A one-dimensional cluster A₂BC with contact forces

The real line holds two bosons A of mass 3, one particle B of mass 5 and one particle C of mass 1. H = Σpᵢ²/2mᵢ + Σgᵢⱼδ(xᵢ − xⱼ) over six pairs (ħ = 1), where g(AA) = 0, g(AB) = −3, g(AC) = −3 and g(BC) = −1. Is A₂BC stable, and where is the bottom E of its spectrum?

Decimal bounds, including those on the margin of stability, are rounded outwards (lower ones down, upper ones up). Percentages come from the printed bounds.

A pair of reduced mass μ has the cusp exp(−κ|x|), with κ = −μg: κ(AA) = 0 × 3/2 = 0, κ(AB) = 3 × 15/8 = 45/8, κ(AC) = 3 × 3/4 = 9/4 and κ(BC) = 1 × 5/6 = 5/6. So AB is bound at −½ × 45/8 × 3 = −135/16, AC is bound at −½ × 9/4 × 3 = −27/8 and BC is bound at −½ × 5/6 × 1 = −5/12.

Hall–Post: the internal kinetic energy is the sum of the pairs' relative ones with weights (mᵢ + mⱼ)/12, and each weight divides that pair's energy. That gives E ≥ −2 × (135/16)/(2/3) − 2 × (27/8)/(1/3) − (5/12)/(1/2) = −2227/48 ≥ −46.3959.

Barta: E is at least the least Hψ/ψ of any positive ψ. The product ψ of the six cusps cancels every δ, and decays in each gap at the rate a = Σκ of the pairs spanning it. With vᵢ = −∂ᵢ ln ψ/mᵢ, the six orderings up to reflection have
ordering | a | v | Hψ/ψ = −Σ½mv² | probability, rounded to sum to 1
AABC | 63/8, 63/4, 16/3 | −21/8, −21/8, 25/12, 16/3 | −1323/128 − 1323/128 − 3125/288 − 128/9 = −8783/192 | 0.1550
AACB | 63/8, 63/4, 145/12 | −21/8, −21/8, 11/3, 29/12 | −1323/128 − 1323/128 − 121/18 − 4205/288 = −8063/192 | 0.0684
ABAC | 63/8, 209/24, 16/3 | −21/8, −1/6, 9/8, 16/3 | −1323/128 − 5/72 − 243/128 − 128/9 = −5093/192 | 0.2803
ABCA | 63/8, 209/24, 63/8 | −21/8, −1/6, 5/6, 21/8 | −1323/128 − 5/72 − 25/72 − 1323/128 = −4049/192 | 0.1899
ACAB | 63/8, 209/24, 145/12 | −21/8, −5/6, −9/8, 29/12 | −1323/128 − 25/72 − 243/128 − 4205/288 = −5219/192 | 0.1237
BAAC | 145/12, 209/24, 16/3 | −29/12, 9/8, 9/8, 16/3 | −4205/288 − 243/128 − 243/128 − 128/9 = −6263/192 | 0.1827
The least value, in AABC, proves E ≥ −8783/192 ≥ −45.7448. The probabilities go as 1/Πa, and averaging with their unrounded values gives E ≤ −30.7252.

The v need not be a gradient. Squaring ∂ᵢ + mᵢvᵢ proves E ≥ −max Σ½mv² whenever the separation speeds of two neighbours, before and after their exchange, add up to at least −2g: 0 for AA, 6 for AB, 6 for AC and 2 for BC. The optimum rounds to this, with v reversed and negated in mirror images.
ordering | v | Σ½mv²
AABC | −2.18, −2.18, 1.73, 4.44 | 31.59625
AACB | −2.28, −2.28, 2.88, 2.17 | 31.51465
ABAC | −2.91, −0.35, 1.74, 5.29 | 31.54185
ABCA | −3.19, −0.2, 0.8, 3.25 | 31.5279
ACAB | −3.14, −1.37, −0.53, 2.48 | 31.5252
BAAC | −2.36, 1.08, 1.08, 5.31 | 31.52125
In ABAC, for instance, AB has 2.56 + 3.44 = 6 with BAAC, BA has 2.09 + 3.91 = 6 with AABC and AC has 3.55 + 2.45 = 6 with ABCA. Hence E ≥ −31.59625.

For an upper bound, let the rate in a gap depend freely on the two groups that it separates: a = 8.4 for A–ABC, 12 for B–A₂C, 5.1 for C–A₂B, 14.8 for A₂–BC and 9.5 for AB–AC.
ordering | probability, rounded to sum to 1 | v | Σ½mv² | contacts Σga
AABC | 0.1760 | −2.8, −32/15, 1.94, 5.1 | 41.00 | −44.4 − 5.1 = −49.5
AACB | 0.0748 | −2.8, −32/15, 2.8, 2.4 | 36.91 | −44.4 − 12 = −56.4
ABAC | 0.2742 | −2.8, −0.22, 22/15, 5.1 | 28.11 | −25.2 − 28.5 − 15.3 = −69
ABCA | 0.1665 | −2.8, −0.22, 1.1, 2.8 | 24.25 | −25.2 − 9.5 − 25.2 = −59.9
ACAB | 0.1165 | −2.8, −1.1, −5/6, 2.4 | 27.81 | −25.2 − 28.5 − 36 = −89.7
BAAC | 0.1920 | −2.4, 5/6, 22/15, 5.1 | 31.67 | −36 − 15.3 = −51.3
The unrounded entries give E ≤ −31.0820, and sums of 3, 8 and 24 such functions, with identical particles told apart and then symmetrized, give −31.1175, −31.2414 and −31.2613 (1.2 s).

Against E ≤ −31.2613, relative gaps are 48% for Hall–Post, 46% for Barta and 0.90% for the unrounded v, whose bound is −31.5432 (10 ms). Uncertified, the optimum's multipliers (and the trial state) give probability 0.261 (0.271) to ABAC, 0.210 (0.190) to AABC and 0.193 (0.188) to BAAC, the trial state's three likeliest orderings, while ⟨δ⟩ is 3.61 (3.83) for AA, 6.37 (6.33) for AB, 3.58 (3.53) for AC and 3.35 (3.36) for BC.

The same bound on the fragments gives thresholds of at least −17.5141 for C + A₂B, at least −14.2574 for A + ABC, −189/16 for AB + AC, at least −8.1255 for B + A₂C and −5/12 for A₂ + BC. So A₂BC is stable, by at least 13.7472, or about 44% of |E|.